Band minimum with Rashba spin–orbit coupling, in a rectangular lattice with plane group pm

A spin-½ particle in the infinite plane has H = p² + 0.3 p₁σy − 0.3 p₂σx + V, where p₁ and p₂ are the components of −i∇ along ∇x and across it (on the side of ∇y), and

V = −0.3 C₁ − 0.5 C₂ + 0.6 C₃
C₁ = cos y
C₂ = cos x cos y
C₃ = cos x sin y

The coordinates are the phases bᵢ·r of the cell's reciprocal basis, so ∇² = ∂x² + 0.75∂y², with energies in units of ħ²b₁²/2m. Reciprocal vectors G = (h, j) have integer entries, and |G|² = h² + 0.75j². Bound its least energy E₁ over all Bloch vectors.

Bounds are rounded outwards (lower ones down, upper ones up), and squared distances are rounded up. Percentages come from the printed numbers.

Term by term V ≥ −(0.3×1 + 0.5×1 + 0.6×1) = −1.4, and subdividing the cell proves V ≥ v = −1.01. First bound E₀, the least energy of p² + V, whose eigenfunction is positive and so fully symmetric.

function | t = p² | mean square
f₁ = 1 | 0 | 1
f₂ = cos y | 0.75 | 1/2
f₃ = cos x | 1 | 1/2
f₄ = cos x cos y | 1.75 | 1/4
f₅ = cos x sin y | 1.75 | 1/4
f₆ = cos 2y | 3 | 1/2
f₇ = cos x cos 2y | 4 | 1/4
f₈ = cos x sin 2y | 4 | 1/4

C₁f₁ = f₂
C₂f₁ = f₄
C₃f₁ = f₅
Vf₁ = −0.3 f₂ − 0.5 f₄ + 0.6 f₅
C₁f₂ = (1/2) f₁ + (1/2) f₆
C₂f₂ = (1/2) f₃ + (1/2) f₇
C₃f₂ = (1/2) f₈
Vf₂ = −0.15 f₁ − 0.25 f₃ − 0.15 f₆ − 0.25 f₇ + 0.3 f₈

Orthogonal to f₁ and f₂, p² + V ≥ t + v ≥ 0.75 − 1.01 = −0.26. So E = −0.261 is a lower bound if the Schur complement of p² + V − E on f₁ and f₂ is nonnegative. Each other function lowers that by at most the product of its couplings over t + v − E, which leaves [[a, b], [b, c]], with
a = 0.261 − 0.1525/1.001 ≥ 0.1086
c = 0.5055 − 0.03125/0.251 − 0.01125/2.251 − 0.038125/3.251 ≥ 0.3642
b = −0.15
As a > 0 and ac ≥ b², E₀ ≥ −0.261. From above, f₁ + u f₂ has energy (−0.3 u + 0.375 u²)/(1 + 0.5 u²), and u = 0.37 gives E₀ ≤ −0.055. More functions give −0.14460 ≤ E₀ ≤ −0.14459.

Without V the least energy is min [p² − 0.3 |p|] = −0.0225, so E₁ ≥ −1.0325. Multiplying the minimizing spinor plane wave by that eigenfunction gives E₁ ≤ E₀ − 0.0225 ≤ −0.1670. Completing squares, H = (p₁ + 0.15σy)² + (p₂ − 0.15σx)² − 0.045 + V. A gauge field, even a matrix one, can't bring the kinetic energy below that of the spinor's modulus, so this diamagnetic inequality gives E₁ ≥ E₀ − 0.045 ≥ −0.1896. Or give a share s of p² to the spin terms and the rest to V, and add the two parts' least energies. These rows include the best of s = 0.1, 0.2, …, 0.9:

s | spin part ≥ | lattice part ≥ | E₁ ≥
0.1 | −0.2250 | −0.1601 | −0.3851
0.3 | −0.0750 | −0.2032 | −0.2782
0.5 | −0.0450 | −0.2746 | −0.3196

V's symmetries, with the spin turned to match, and time reversal leave 1/4 of the zone, a quadrilateral with corners Γ = (0, 0), Y = (0, 1/2), X = (1/2, 0) and S = (1/2, 1/2). Keep 82 spinor waves, and use H ≥ p² − 0.3 |p| − 1.01 on the rest, with |p| ≥ |G| − max |k|, in a Schur complement at energy 0.5, to get a lower matrix. Cut the domain into cells, and let μ be the lower matrix's least eigenvalue at k, which is at most the lowest band there. For any point c, μ − |k − c|² is concave in k, so its least value at the corners bounds the whole cell. With rounded entries, eight triangles give E₁ ≥ −0.1794:

corners | μ there | c | squared distance to c | least difference
Γ, (0, 1/4), (1/8, 1/8) | −0.1562, −0.1677, −0.1734 | (0.06, 0.16) | 0.0228, 0.0097, 0.0052 | −0.1790
Γ, (1/4, 0), (1/8, 1/8) | −0.1562, −0.1661, −0.1734 | (0.14, 0.04) | 0.0208, 0.0133, 0.0057 | −0.1794
(0, 1/4), Y, (1/4, 1/4) | −0.1677, −0.1266, −0.1516 | (0.09, 0.27) | 0.0084, 0.0478, 0.0259 | −0.1775
(1/8, 1/8), (0, 1/4), (1/4, 1/4) | −0.1734, −0.1677, −0.1516 | (0.09, 0.2) | 0.0055, 0.0100, 0.0275 | −0.1791
(1/8, 1/8), (1/4, 0), (1/4, 1/4) | −0.1734, −0.1661, −0.1516 | (0.18, 0.09) | 0.0040, 0.0110, 0.0241 | −0.1774
(1/4, 0), X, (1/4, 1/4) | −0.1661, −0.0791, −0.1516 | (0.25, 0.09) | 0.0061, 0.0686, 0.0192 | −0.1722
(1/4, 1/4), Y, S | −0.1516, −0.1266, −0.0437 | (0.17, 0.36) | 0.0155, 0.0436, 0.1236 | −0.1702
(1/4, 1/4), X, S | −0.1516, −0.0791, −0.0437 | (0.29, 0.21) | 0.0028, 0.0772, 0.1072 | −0.1563

Ritz's value at about (0.148, 0), found by the bisection below, gives E₁ ≤ −0.174591. The slack is the distance to the best upper bound, as a share of E₀ − E₁ ≈ 0.0300. Now bisect the worst cell repeatedly, each half keeping its parent's bound if that is better. Here the corner values and distances aren't rounded.

method | E₁ ≥ | slack | time
diamagnetic | −0.1896 | 50% | –
sharing, s = 0.3 | −0.2782 | 345% | –
two triangles | −0.2173 | 142% | 12 ms
eight triangles | −0.1786 | 13% | 68 ms
30 triangles | −0.17482 | 0.76% | 0.3 s
120 triangles | −0.174593 | 0.0067% | 1.2 s

So −0.174593 ≤ E₁ ≤ −0.174591. At Γ the band is at least −0.1562, so the minimum isn't there. The spin terms gain between 1.33 and 1.34 times what they do without V. At other couplings:

spin–orbit terms times | E₀ − E₁ | without V | a near-best k
0.5 | [0.0075, 0.0076] | 0.0056 | (0.07, 0)
1 | [0.0299, 0.0301] | 0.0225 | (0.15, 0)
1.5 | [0.0674, 0.0675] | 0.0506 | (0.22, 0)